What does it cost to align the spins of Xe²⁰⁺?

Xe²⁰⁺ (selenium-like xenon) has 34 electrons and a fixed nucleus, with H = Σᵢ(−½∇ᵢ² − 54/rᵢ) + W (continuum, nonrelativistic, atomic units), where W sums 1/rᵢⱼ over 561 pairs. Bound the lowest energy E(S) at total spin S = 0, 3, 5, 8, 10, 12, 13, 16 and 17, and compare it with the ground state's, E₀.

Bounds, including those on the percentage cost of full polarization, are rounded outwards (lower ones down, upper ones up). Gaps and percentages come from the printed numbers.

The Hartree–Fock determinant [Ar] 3d¹⁰ 4s² 4p⁴ ³P gives E₀ ≤ −7064. A multiplet of spin S or more has a component with 17 + S electrons up and 17 − S down, which fill levels separately. Without W, shell n holds n² of each at −1458/n²:

S | up, by shell | down, by shell | Σ 1/(2n²) | E(S) ≥
0 | 1 + 4 + 9 + 3 | 1 + 4 + 9 + 3 | 51/16 | −9295
3 | 1 + 4 + 9 + 6 | 1 + 4 + 9 | 51/16 | −9295
5 | 1 + 4 + 9 + 8 | 1 + 4 + 7 | 113/36 | −9153
8 | 1 + 4 + 9 + 11 | 1 + 4 + 4 | 883/288 | −8941
10 | 1 + 4 + 9 + 13 | 1 + 4 + 2 | 869/288 | −8799
12 | 1 + 4 + 9 + 15 | 1 + 4 | 95/32 | −8657
13 | 1 + 4 + 9 + 16 | 1 + 3 | 23/8 | −8384
16 | 1 + 4 + 9 + 16 + 3 | 1 | 64/25 | −7465
17 | 1 + 4 + 9 + 16 + 4 | 0 | 52/25 | −6066

This already excludes S = 17 for the ground state. Smearing the 34 electrons to Gaussians of width s lowers their repulsion, and their difference from a screening charge (charges q shaped like exp(−r²/a²)) has a positive Coulomb energy. Dropping that square gives Onsager's inequality W ≥ Σᵢu(rᵢ) − D, with u(r) = maxₛ[Σq erf(r/√(a² + s²))/r − 1/(√(2π)s)] and D = ΣΣqq′/√(π(a² + a′²)). That leaves independent electrons, whose lowest levels we add up. In −½∇² − 54/r + u with no condition on the spin, (q, a) = (1.8, 0.028), (5.8, 0.08), (16.8, 0.22), (9.6, 0.54) gives D ≤ 2019.60 and, per electron, the lower bounds 1s² −1248.27, 2s² −210.52, 2p⁶ −200.58, 3s² −60.09, 3p⁶ −55.72, 3d¹⁰ −47.44, 4s² −25.17, 4p⁴ −23.44, so E₀ ≥ −5194.06 − 2019.60 ≥ −7214.

Refitting the screening for each S, and taking a determinant of that spin, brackets each excitation energy:

S | determinant | E(S) ≤ | E(S) ≥ | E(S) − E₀
0 | [Ar] 3d¹⁰ 4s² 4p⁴ | −7064 | −7214 | 0 to 150
3 | [Ar] 3d¹⁰ 4s 4p³ 4d² | −7057 | −7206 | 0 to 157
5 | [Ar] 3d⁸ 4s 4p³ 4d⁴ | −7006 | −7150 | 0 to 208
8 | [Ar] 3d⁵ 4s 4p³ 4d⁵ 4f² | −6916 | −7053 | 11 to 298
10 | [Ne] 3s² 3p⁴ 3d⁵ 4s 4p³ 4d⁵ 4f⁴ | −6836 | −6966 | 98 to 378
12 | [Ne] 3s 3p³ 3d⁵ 4s 4p³ 4d⁵ 4f⁶ | −6750 | −6874 | 190 to 464
13 | 1s² 2s² 2p⁵ 3s 3p³ 3d⁵ 4s 4p³ 4d⁵ 4f⁷ | −6559 | −6675 | 389 to 655
16 | 1s² 2s 2p³ 3s 3p³ 3d⁵ 4s 4p³ 4d⁵ 4f⁷ 5s 5p² | −5933 | −6024 | 1040 to 1281
17 | 1s 2s 2p³ 3s 3p³ 3d⁵ 4s 4p³ 4d⁵ 4f⁷ 5s 5p³ | −4658 | −4729 | 2335 to 2556

Here are the certificates for four of these rows. For S = 5, (q, a) = (1.8, 0.028), (6.1, 0.081), (15, 0.22), (11, 0.55) and D ≤ 1938.62 (the unrounded sum of self-energies near 46.2, 183, 408, 87.8 and cross terms near 145, 137, 40.6, 440, 136, 314). For S = 8, (q, a) = (1.7, 0.028), (6.3, 0.08), (12.4, 0.22), (13.5, 0.54) and D ≤ 1826.60 (the unrounded sum of self-energies near 41.2, 198, 279, 135 and cross terms near 143, 107, 47.9, 377, 176, 324). For S = 13, (q, a) = (1.7, 0.028), (5.4, 0.081), (8.6, 0.2), (18.1, 0.51) and D ≤ 1636.18 (the unrounded sum of self-energies near 41.2, 144, 148, 256 and cross terms near 121, 81.7, 68.0, 243, 214, 321). For S = 17, (q, a) = (1.9, 0.046), (6.1, 0.13), (14.8, 0.35), (11, 0.71) and D ≤ 1290.84 (the unrounded sum of self-energies near 31.3, 114, 250, 68.0 and cross terms near 94.8, 89.9, 33.1, 273, 105, 232). Lower bounds on the filled levels:

subshell | S = 5 | S = 8 | S = 13 | S = 17
1s | 1↑ 1↓ −1251.83 | 1↑ 1↓ −1258.57 | 1↑ 1↓ −1274.17 | 1↑ −1320.19
2s | 1↑ 1↓ −213.99 | 1↑ 1↓ −219.43 | 1↑ 1↓ −229.71 | 1↑ −251.46
2p | 3↑ 3↓ −204.09 | 3↑ 3↓ −209.74 | 3↑ 2↓ −221.04 | 3↑ −246.21
3s | 1↑ 1↓ −62.24 | 1↑ 1↓ −65.03 | 1↑ −69.60 | 1↑ −78.04
3p | 3↑ 3↓ −57.96 | 3↑ 3↓ −60.91 | 3↑ −65.83 | 3↑ −75.14
3d | 5↑ 3↓ −49.96 | 5↑ −53.40 | 5↑ −59.04 | 5↑ −69.37
4s | 1↑ −25.94 | 1↑ −26.76 | 1↑ −28.12 | 1↑ −31.27
4p | 3↑ −24.21 | 3↑ −25.05 | 3↑ −26.46 | 3↑ −29.79
4d | 4↑ −21.12 | 5↑ −22.00 | 5↑ −23.49 | 5↑ −26.91
4f | empty | 2↑ −18.33 | 7↑ −19.74 | 7↑ −22.88
5s | empty | empty | empty | 1↑ −16.06
5p | empty | empty | empty | 3↑ −15.34

So E(5) ≥ −5211.15 − 1938.62 ≥ −7150, E(8) ≥ −5225.53 − 1826.60 ≥ −7053, E(13) ≥ −5038.38 − 1636.18 ≥ −6675 and E(17) ≥ −3438.02 − 1290.84 ≥ −4729. As −7053 > −7064, every ground state of Xe²⁰⁺ has S ≤ 7. S = 5 is not excluded: its determinant is 58 above the best one, but its gap is 144. Between neighbouring rows the bounds prove E(12) < E(13), E(13) < E(16) and E(16) < E(17).

Each gap, split by evaluating the steps in the determinant, against its exchange energy X (uncertified):

S | gap | smearing loss | dropped square | the rest | X | gap/X
0 | 150 | 66 | 82 | 2 | 160 | 0.94
3 | 149 | 65 | 82 | 2 | 161 | 0.93
5 | 144 | 63 | 79 | 2 | 158 | 0.91
8 | 137 | 59 | 75 | 3 | 155 | 0.88
10 | 130 | 56 | 72 | 2 | 154 | 0.84
12 | 124 | 53 | 69 | 2 | 155 | 0.80
13 | 116 | 50 | 65 | 1 | 151 | 0.77
16 | 91 | 38 | 51 | 2 | 140 | 0.65
17 | 71 | 26 | 44 | 1 | 128 | 0.55

From S = 0 to 17 the antiparallel pairs, which no Fermi hole keeps apart, go from 289 to 0, and the smearing loss from 41% to 20% of X. Full polarization costs between 33.0% and 35.5% of the total binding energy.